Magnetization steps of spins 1 on a ring of 14 with third-neighbour bonds

All 14 sites have spin s = 1. H = Σ J Sᵢ·Sⱼ over 28 bonds:
J = 1 on the path 1–2–…–14, 1–4, 1–12, 1–14, 2–5, 2–13, 3–6, 3–14, 4–7, 5–8, 6–9, 7–10, 8–11, 9–12, 10–13, 11–14
Bound the lowest energy E(S) of each total spin. With M the total Sᶻ, which M are provably the ground state's in H − hM?

Bounds on E(S) are rounded outwards (lower ones down, upper ones up). Gaps, steps and percentages come from the printed numbers.

The polarized state has E(14) = 28×1 = 28. A magnon Σ uᵢS⁻ᵢ lowers this by ε if εuᵢ = Σⱼ J sⱼ(uᵢ − uⱼ). Here Σⱼ J sⱼ is 4 on every site, which leads to ε(ε − 8)(ε³ − 10ε² + 31ε − 29)²(ε³ − 14ε² + 63ε − 91)² = 0. The largest ε is 8. With each spin split into 2s spins 1/2, magnons are bosons whose hard cores and SᶻSᶻ repulsion (J > 0) only raise the energy, so E(14 − k) ≥ 28 − 8k, and ε is the saturation field. A mode with this ε has u = 1 on {1,3,5,7,9,11,13} and −1 on {2,4,6,8,10,12,14}.

For S = 4, split H − 4M into solvable pieces and their symmetry images, whose minima add up to a lower bound. S(A) sums the spins on the sites A, and a ⊗ b → c gives the sizes of two spins and of their sum. M′ is a piece's own M:
  0.5 S(1,3)·S(4,14) − M′ is least at 2 ⊗ 2 → 1: 0.5×(−5) − 1×1 = −3.5 [14 images]
Bonds in several pieces get their full J: 2×0.5 = 1 on 1–2, 1–4 (and bonds equivalent by symmetry). The pieces' fields total 4×1 = 4 on every site. The sum is −14×3.5 = −49, so at M = S, E(S) ≥ −49 + 4S.

A moment bound minimizes ⟨H⟩ requiring only ⟨O†O⟩ ≥ 0 for spin polynomials O of a given degree (at degree 3, scalars and vectors on connected sites), and that S² acts as S(S+1) in the moments used. From degree 2 it also uses two facts about a sector's lowest state: ⟨[H, Sᵢ·Sⱼ×Sₖ]⟩ = 0, and ⟨[O, [H, O]]⟩ ≥ 0 for O = Σ c Sᵢ·Sⱼ. At S = 4 the sizes are 7 (<0.1 s), 194 (0.3 s) and 1610 (6 s) moments. Certified bounds on E(S), with the pieces retuned for each S:
S | multiplets | magnons ≥ | pieces ≥ | degree 1 ≥ | degree 2 ≥ | degree 3 ≥ | trial ≤
13 | 13 | 20.000 | 20.000 | −4.001 | 19.801 | 19.999 | 20.000
12 | 91 | 12.000 | 12.000 | −11.429 | 12.184 | 12.462 | 12.488
11 | 441 | 4.000 | 4.000 | −18.286 | 5.137 | 5.456 | 5.503
10 | 1638 | −4.000 | −3.000 | −24.572 | −1.335 | −0.999 | −0.938
9 | 4914 | −12.000 | −9.000 | −30.286 | −7.229 | −6.897 | −6.826
8 | 12,285 | −20.000 | −15.000 | −35.429 | −12.541 | −12.229 | −12.152
7 | 26,091 | −28.000 | −21.000 | −40.001 | −17.270 | −16.988 | −16.909
6 | 47,619 | −36.000 | −25.000 | −44.001 | −21.412 | −21.169 | −21.090
5 | 75,075 | −44.000 | −29.000 | −47.429 | −24.967 | −24.765 | −24.688
4 | 102,102 | −52.000 | −33.000 | −50.286 | −27.931 | −27.769 | −27.698
3 | 118,482 | −60.000 | −35.000 | −52.572 | −30.305 | −30.176 | −30.114
2 | 113,841 | −68.000 | −35.000 | −54.286 | −32.086 | −31.980 | −31.931
1 | 83,097 | −76.000 | −35.000 | −55.429 | −33.274 | −33.179 | −33.145
0 | 30,537 | −84.000 | −35.000 | −56.001 | −33.864 | −33.768 | −33.752

Relative to the spectrum's width, about 28 + 33.752 = 61.752, the worst gaps to the trial energies are 81% for magnons (at S = 0), 8.6% for pieces (at S = 4), 39% for degree 1 (at S = 13), 0.65% for degree 2 (at S = 9) and 0.13% for degree 3 (at S = 6).

M = S is lowest wherever its trial energy − hS is below the lower bound − hS′ of every other spin S′. That proves these steps below saturation:
  M = 0 between h = 0 and −33.179 + 33.752 = 0.573
  M = 1 between h = −33.145 + 33.768 = 0.623 and −31.98 + 33.145 = 1.165
  M = 2 between h = −31.931 + 33.179 = 1.248 and −30.176 + 31.931 = 1.755
  M = 3 between h = −30.114 + 31.98 = 1.866 and −27.769 + 30.114 = 2.345
  M = 4 between h = −27.698 + 30.176 = 2.478 and −24.765 + 27.698 = 2.933
  M = 5 between h = −24.688 + 27.769 = 3.081 and −21.169 + 24.688 = 3.519
  M = 6 between h = −21.09 + 24.765 = 3.675 and −16.988 + 21.09 = 4.102
  M = 7 between h = −16.909 + 21.169 = 4.26 and −12.229 + 16.909 = 4.68
  M = 8 between h = −12.152 + 16.988 = 4.836 and −6.897 + 12.152 = 5.255
  M = 9 between h = −6.826 + 12.229 = 5.403 and −0.999 + 6.826 = 5.827
  M = 10 between h = −0.938 + 6.897 = 5.959 and 5.456 + 0.938 = 6.394
  M = 11 between h = 5.503 + 0.999 = 6.502 and 12.462 − 5.503 = 6.959
  M = 12 between h = 12.488 − 5.456 = 7.032 and 20 − 12.488 = 7.512
  M = 13 between h = 20 − 12.462 = 7.538 and 28 − 20 = 8
The widest of these, at M = 0, spans 7.2% of the saturation field. The graph is bipartite, so Lieb–Mattis gives S = 0 at h = 0 without any numerics.